Sharing the field among bonds: the XYZ model in a field on a bow tie

Each site has a spin ½ with Pauli matrices X, Y, Z, and a string is a product of these. Enclose the lowest eigenvalue E₀ of
  (a) H = −4X₁X₂ + Y₁Y₂ − 4X₁X₃ + Y₁Y₃ − 4X₂X₃ + Y₂Y₃ − 4X₃X₄ + Y₃Y₄ − Z₃Z₄ − 4X₃X₅ − 4X₄X₅ − Y₄Y₅ − Z₄Z₅ − 8Z₁ − 8Z₂ − 4Z₃ − 3Z₄ − 8Z₅
  (b) H = −9X₁X₂ − 4Y₁Y₂ − 19X₁X₃ − 9Y₁Y₃ − Z₁Z₃ − 19X₂X₃ − 9Y₂Y₃ − Z₂Z₃ − 19X₃X₄ − 9Y₃Y₄ − Z₃Z₄ − 19X₃X₅ − 9Y₃Y₅ − Z₃Z₅ − 9X₄X₅ − 4Y₄Y₅ − 18Z₁ − 18Z₂ − 48Z₃ − 18Z₄ − 18Z₅
  (c) H = −2X₁X₂ − Y₁Y₂ − Z₁Z₂ − 4X₁X₃ − 2Y₁Y₃ − Z₁Z₃ − 2X₂X₃ − Y₂Y₃ + Z₂Z₃ − 4X₃X₄ − 2Y₃Y₄ − Z₃Z₄ − 2X₃X₅ − Y₃Y₅ + Z₃Z₅ − 2X₄X₅ − Y₄Y₅ − Z₄Z₅ − 8Z₁ − 2Z₂ − 6Z₃ − 8Z₄ − 2Z₅

Bounds are rounded outwards (lower ones down, upper ones up). Percentages come from the rounded numbers as printed.

(a) Giving each term its own lowest eigenvalue, E₀ ≥ −62. On one bond, ZZ = q = ±1 is conserved, so YY = −qXX and the second Z is q times the first. That leaves two anticommuting strings, so xXX + yYY + zZZ with fields −b and −b′ has the lowest level qz − √((x − qy)² + (b + qb′)²), listed below for q = 1 and then −1. Each site's field may be divided among its bonds so as to raise the total. Split H into the left sides of
  −4X₁X₂ + Y₁Y₂ − 4Z₁ − 2Z₂ ≥ min(−√(5² + 6²), −√(3² + 2²)) = −√61
  −4X₁X₃ + Y₁Y₃ − 4Z₁ − 2Z₃ ≥ −√61
  −4X₂X₃ + Y₂Y₃ − 6Z₂ + (1/2)Z₃ ≥ min(−√(5² + (11/2)²), −√(3² + (13/2)²)) = −√221/2
  −4X₃X₄ + Y₃Y₄ − Z₃Z₄ − (5/2)Z₃ − 3Z₄ ≥ min(−1 − √(5² + (11/2)²), 1 − √(3² + (1/2)²)) = −1 − √221/2
  −4X₃X₅ − (9/2)Z₅ ≥ min(−√(4² + (9/2)²), −√(4² + (9/2)²)) = −√145/2
  −4X₄X₅ − Y₄Y₅ − Z₄Z₅ − (7/2)Z₅ ≥ min(−1 − √(3² + (7/2)²), 1 − √(5² + (7/2)²)) = −1 − √85/2
So E₀ ≥ −2 − 2√61 − √85/2 − √145/2 − √221 ≥ −43.1172.

For an upper bound, start from the state with Z₁ = Z₂ = Z₃ = Z₄ = Z₅ = 1. With c = cos θ and s = sin θ, U = exp(iθG/2) has U†PU = cP + i·sPG if P anticommutes with G. Apply U in turn for
  G = X₃Y₄, c₁ = 4/5, s₁ = −3/5
  G = X₃Y₅, c₂ = 12/13, s₂ = −5/13
  G = Y₂X₃, c₃ = 12/13, s₃ = −5/13
  G = Y₁X₃, c₄ = 15/17, s₄ = −8/17
Only products of the fixed strings have nonzero means in the starting state, so ⟨X₁X₂⟩ = s₃s₄ = 40/221, ⟨Y₁Y₂⟩ = ⟨Y₄Y₅⟩ = 0, ⟨X₁X₃⟩ = −s₄ = 8/17, ⟨Y₁Y₃⟩ = c₁c₂c₃s₄ = −4608/14365, ⟨X₂X₃⟩ = −s₃ = 5/13, ⟨Y₂Y₃⟩ = c₁c₂s₃c₄ = −720/2873, ⟨X₃X₄⟩ = −s₁ = 3/5, ⟨Y₃Y₄⟩ = s₁c₂c₃c₄ = −1296/2873, ⟨Z₃Z₄⟩ = c₂c₃c₄ = 2160/2873, ⟨X₃X₅⟩ = −s₂ = 5/13, ⟨X₄X₅⟩ = s₁s₂ = 3/13, ⟨Z₄Z₅⟩ = c₁c₂ = 48/65, ⟨Z₁⟩ = c₄ = 15/17, ⟨Z₂⟩ = c₃ = 12/13, ⟨Z₃⟩ = c₁c₂c₃c₄ = 1728/2873, ⟨Z₄⟩ = c₁ = 4/5, ⟨Z₅⟩ = c₂ = 12/13. This gives ⟨H⟩ = −4·(40/221) − 4·(8/17) − 4608/14365 − 4·(5/13) − 720/2873 − 4·(3/5) − 1296/2873 − 2160/2873 − 4·(5/13) − 4·(3/13) − 48/65 − 8·(15/17) − 8·(12/13) − 4·(1728/2873) − 3·(4/5) − 8·(12/13) ≤ −38.1530.

Hence −43.1172 ≤ E₀ ≤ −38.1530, a gap of 13% of the trial energy's depth below the spectrum's mean (at 0). Numerically (uncertified) E₀ ≈ −39.1276, so the lower bound has 80% of the slack.

(b) Term by term, E₀ ≥ −262. Split H into the left sides of
  −9X₁X₂ − 4Y₁Y₂ − 6Z₁ − 6Z₂ ≥ min(−√(5² + 12²), −√(13² + 0²)) = −13
  −19X₁X₃ − 9Y₁Y₃ − Z₁Z₃ − 12Z₁ − 12Z₃ ≥ min(−1 − √(10² + 24²), 1 − √(28² + 0²)) = −27
  −19X₂X₃ − 9Y₂Y₃ − Z₂Z₃ − 12Z₂ − 12Z₃ ≥ −27
  −19X₃X₄ − 9Y₃Y₄ − Z₃Z₄ − 12Z₃ − 12Z₄ ≥ −27
  −19X₃X₅ − 9Y₃Y₅ − Z₃Z₅ − 12Z₃ − 12Z₅ ≥ −27
  −9X₄X₅ − 4Y₄Y₅ − 6Z₄ − 6Z₅ ≥ −13
So E₀ ≥ −134.

Both values of q tie on every bond, as these fields are tuned to make a product state exact. With ⟨Z⟩ = 2/3 and ⟨X⟩ = √5/3 on every site, ⟨H⟩ = −94·(5/9) − 4·(4/9) − 120·(2/3) = −134. The bounds meet, so E₀ = −134.

(c) Term by term, E₀ ≥ −56. Split H into the left sides of
  −2X₁X₂ − Y₁Y₂ − Z₁Z₂ − 3Z₁ + (1/2)Z₂ ≥ min(−1 − √(1² + (5/2)²), 1 − √(3² + (7/2)²)) = −1 − √29/2
  −4X₁X₃ − 2Y₁Y₃ − Z₁Z₃ − 5Z₁ − (1/2)Z₃ ≥ min(−1 − √(2² + (11/2)²), 1 − √(6² + (9/2)²)) = −1 − √137/2
  −2X₂X₃ − Y₂Y₃ + Z₂Z₃ − (5/2)Z₂ − (5/2)Z₃ ≥ min(1 − √(1² + 5²), −1 − √(3² + 0²)) = 1 − √26
  −4X₃X₄ − 2Y₃Y₄ − Z₃Z₄ − (1/2)Z₃ − 5Z₄ ≥ −1 − √137/2
  −2X₃X₅ − Y₃Y₅ + Z₃Z₅ − (5/2)Z₃ − (5/2)Z₅ ≥ 1 − √26
  −2X₄X₅ − Y₄Y₅ − Z₄Z₅ − 3Z₄ + (1/2)Z₅ ≥ −1 − √29/2
So E₀ ≥ −2 − 2√26 − √29 − √137 ≥ −29.2880.

For an upper bound, take these blocks side by side (unnormalized, with Z = 1 on ↑):
  5|↑⟩ + |↓⟩ on site 1, with ⟨X₁⟩ = 5/13, ⟨Y₁⟩ = 0, ⟨Z₁⟩ = 12/13
  2|↑⟩ + |↓⟩ on site 2, with ⟨X₂⟩ = 4/5, ⟨Y₂⟩ = 0, ⟨Z₂⟩ = 3/5
  5|↑⟩ + 2|↓⟩ on site 3, with ⟨X₃⟩ = 20/29, ⟨Y₃⟩ = 0, ⟨Z₃⟩ = 21/29
  5|↑⟩ + |↓⟩ on site 4, with ⟨X₄⟩ = 5/13, ⟨Y₄⟩ = 0, ⟨Z₄⟩ = 12/13
  2|↑⟩ + |↓⟩ on site 5, with ⟨X₅⟩ = 4/5, ⟨Y₅⟩ = 0, ⟨Z₅⟩ = 3/5
A term's mean is the product of its parts' means in the blocks. This gives ⟨H⟩ = −2·(5/13)·(4/5) − (12/13)·(3/5) − 4·(5/13)·(20/29) − (12/13)·(21/29) − 2·(4/5)·(20/29) + (3/5)·(21/29) − 4·(20/29)·(5/13) − (21/29)·(12/13) − 2·(20/29)·(4/5) + (21/29)·(3/5) − 2·(5/13)·(4/5) − (12/13)·(3/5) − 8·(12/13) − 2·(3/5) − 6·(21/29) − 8·(12/13) − 2·(3/5) ≤ −28.6493.

Hence −29.2880 ≤ E₀ ≤ −28.6493, a gap of 2.2% of the trial energy's depth below the spectrum's mean (at 0). Numerically E₀ ≈ −28.9262, so the lower bound has 57% of the slack.